The best shape of cluster for the infinite-U Hubbard model on the rectangular lattice at n = 1/3

Spin-½ electrons move on an infinite two-dimensional lattice, and the operators c are projected so that no site is doubly occupied. The bond vectors, in the lattice basis, are of two types:
  α (chains): (1,0), with t = 1
  β (between chains): (0,1), with t = 0.7
Each site has four bonds.

  H = −Σ_bonds t T_ij,

with T_ij = Σ_σ (c†_iσ c_jσ + h.c.) and n_i = n_i↑ + n_i↓. There are n = 1/3 electrons per site, and e is the ground-state energy per site.

Which of these clusters of seven sites gives the highest lower bound on e? Sites are named by position, so 10 is the site at (1,0).
  (a) 00 01 02 03 04 05 10
  (b) 03 10 11 12 13 14 23
  (c) 02 11 12 13 20 21 30
  (d) 02 11 12 20 21 30 40
  (e) 01 11 20 21 22 31 41
  (f) 02 03 10 11 12 21 22
  (g) 00 01 02 10 11 12 21
  (h) 01 02 10 11 12 21 22
  (i) 00 01 10 11 20 21 30

Bounds are rounded outwards (lower ones down, upper ones up). Gaps come from the printed numbers.

Averaging a ground state over the lattice's symmetries keeps its energy and gives equivalent terms equal means. So if a cluster operator h has the same total coefficient, for each type of term, as one cell of H − μ Σ n_i, then e − (1/3)μ = ⟨h⟩, which is at least the lowest level λ of h over all sectors of particle number and Sᶻ. Each bound has its own best μ, and a cluster's means refer to a mixture of the lowest states of h with the right density. A cell has one α bond and one β bond, so with the sites numbered as listed, equal weights are:
cluster | bonds | shape | weight of a bond (α, β) | of a site
(a) | α 17, β 12 23 34 45 56 | path | 1, 1/5 | 1/7
(b) | α 15 57, β 23 34 45 56 | tree | 1/2, 1/4 | 1/7
(c) | α 13 26 57, β 23 34 56 | tree | 1/3, 1/3 | 1/7
(d) | α 13 25 46 67, β 23 45 | path | 1/4, 1/2 | 1/7
(e) | α 12 24 46 67, β 34 45 | tree | 1/4, 1/2 | 1/7
(f) | α 15 46 57, β 12 34 45 67 | 4-ring, three dangling sites | 1/3, 1/4 | 1/7
(g) | α 14 25 36 57, β 12 23 45 56 | two 4-rings, one dangling site | 1/4, 1/4 | 1/7
(h) | α 14 25 46 57, β 12 34 45 67 | two 4-rings, one dangling site | 1/4, 1/4 | 1/7
(i) | α 13 24 35 46 57, β 12 34 56 | two 4-rings, one dangling site | 1/5, 1/3 | 1/7

Upper bounds come from trial states. Uncorrelated sites, filled at random, have energy 0. A Fermi sea with one fixed spin direction on each site (a net spin of 0.17 per site) gives e ≤ −0.6484. Separate strips holding 7/8 of the bonds, in matrix-product states of bond dimension 120, give e ≤ −0.6739. A gap is the distance from a lower bound to −0.6739, relative to the energy 0.6739 gained over the uncorrelated sites.

Each bound is at its best μ. N lists the particle numbers in one optimal mixture, with uncertified probabilities.
cluster | equal weights | optimized weights | gap | N | seconds
(a) | −1.2985 | −1.0405 | 54% | 2 (0.67), 3 (0.33) | 0.6
(b) | −1.0305 | −0.9250 | 37% | 2 (0.67), 3 (0.33) | 0.3
(c) | −1.0158 | −0.9601 | 42% | 2 (0.67), 3 (0.33) | 0.3
(d) | −1.0086 | −0.9622 | 43% | 2 (0.67), 3 (0.33) | 0.3
(e) | −0.9729 | −0.9011 | 34% | 2 (0.67), 3 (0.33) | 0.2
(f) | −0.9920 | −0.9174 | 36% | 2 (0.67), 3 (0.33) | 0.3
(g) | −0.9220 | −0.8846 | 31% | 2 (0.67), 3 (0.33) | 0.3
(h) | −0.9173 | −0.8775 | 30% | 2 (0.67), 3 (0.33) | 0.2
(i) | −0.9237 | −0.8987 | 33% | 2 (0.67), 3 (0.33) | 0.3

Cluster (h) is best either way. Reweighting helps (a) most, by 0.2580.

The weights of (a), at μ = −2.31, round to
  h = −T_17 − 0.35 T_12 − 0.27 T_23 − 0.06 T_34 − 0.01 T_45 − 0.01 T_56 + 1.06 n_1 + 0.25 n_2 + 0.14 n_3 + 0.05 n_4 + 0.01 n_5 + 0.8 n_7.
With 0, 1, 2, … electrons the lowest levels are about 0.00, −0.261, −0.270, −0.273, −0.256, −0.17, 0.33, 2.31. The proved minimum gives e ≥ −0.2729 − 2.31 × 1/3 = −1.0429. A separate certificate, not shown, has less rounded coefficients, and its own minimum over all particle numbers gives −1.0405.

The weights of (g), at μ = −0.97, round to
  h = −0.15(T_14 + T_36)/2 − 0.51 T_25 − 0.34 T_57 − 0.29(T_12 + T_23)/2 − 0.41(T_45 + T_56)/2 + 0.04(n_1 + n_3)/2 + 0.28 n_2 + 0.05(n_4 + n_6)/2 + 0.55 n_5 + 0.05 n_7.
The levels are about 0.00, −0.40, −0.560, −0.563, −0.50, −0.40, −0.12, 0.97. The proved minimum gives e ≥ −0.5630 − 0.97 × 1/3 ≥ −0.8864. A separate certificate with less rounded coefficients gives −0.8846.

For (h), at μ = −0.77, h is the sum over rows of the coefficient times the average of the operators.
operators | equal share | mean at equal shares (uncertified) | optimized coefficient, rounded
T_ij on α bonds, total −1:
  T_14, T_46 | 1/2 | 0.57 | −0.63
  T_25, T_57 | 1/2 | 0.59 | −0.37
T_ij on β bonds, total −0.7:
  T_12, T_67 | 1/2 | 0.53 | −0.15
  T_34 | 1/4 | 0.39 | −0.23
  T_45 | 1/4 | 0.47 | −0.32
n_i, total 0.77:
  n_1, n_6 | 2/7 | 0.33 | 0.07
  n_2, n_7 | 2/7 | 0.35 | 0.02
  n_3 | 1/7 | 0.10 | 0.02
  n_4 | 1/7 | 0.45 | 0.45
  n_5 | 1/7 | 0.42 | 0.21
The levels are about 0.00, −0.42, −0.621, −0.621, −0.591, −0.49, −0.14, 0.77. The proved minimum gives e ≥ −0.6213 − 0.77 × 1/3 ≥ −0.8780. A separate certificate with less rounded coefficients gives −0.8775. Equal weights let ⟨n_4⟩ exceed ⟨n_3⟩ by 0.35, and the optimum brings both to about 0.33.

The gap 0.2036 of (h) splits among the terms of H by the difference of their uncertified means:
term | coefficient per site | mean in the bound | in the best trial state | part of the gap
T_ij on α bonds | −1 | 0.5574 | 0.4603 | 0.0971
T_ij on β bonds | −0.7 | 0.4572 | 0.3053 | 0.1063
These approximate parts add up to 0.2034.

Two shapes can share H, each adding its own λ. Pairing (h) with (e) gives −0.8773 and with (i) −0.8774, and pairing it with (a), (b), (c), (d), (f) or (g) gains nothing at this precision.

Result: −0.8773 ≤ e ≤ −0.6739, a gap of 30%. The lower bound comes from pairing (h) with (e), by a separate certificate that is not shown. The best mean-field energy found, −0.6484, is too high by 0.0255 to 0.2289.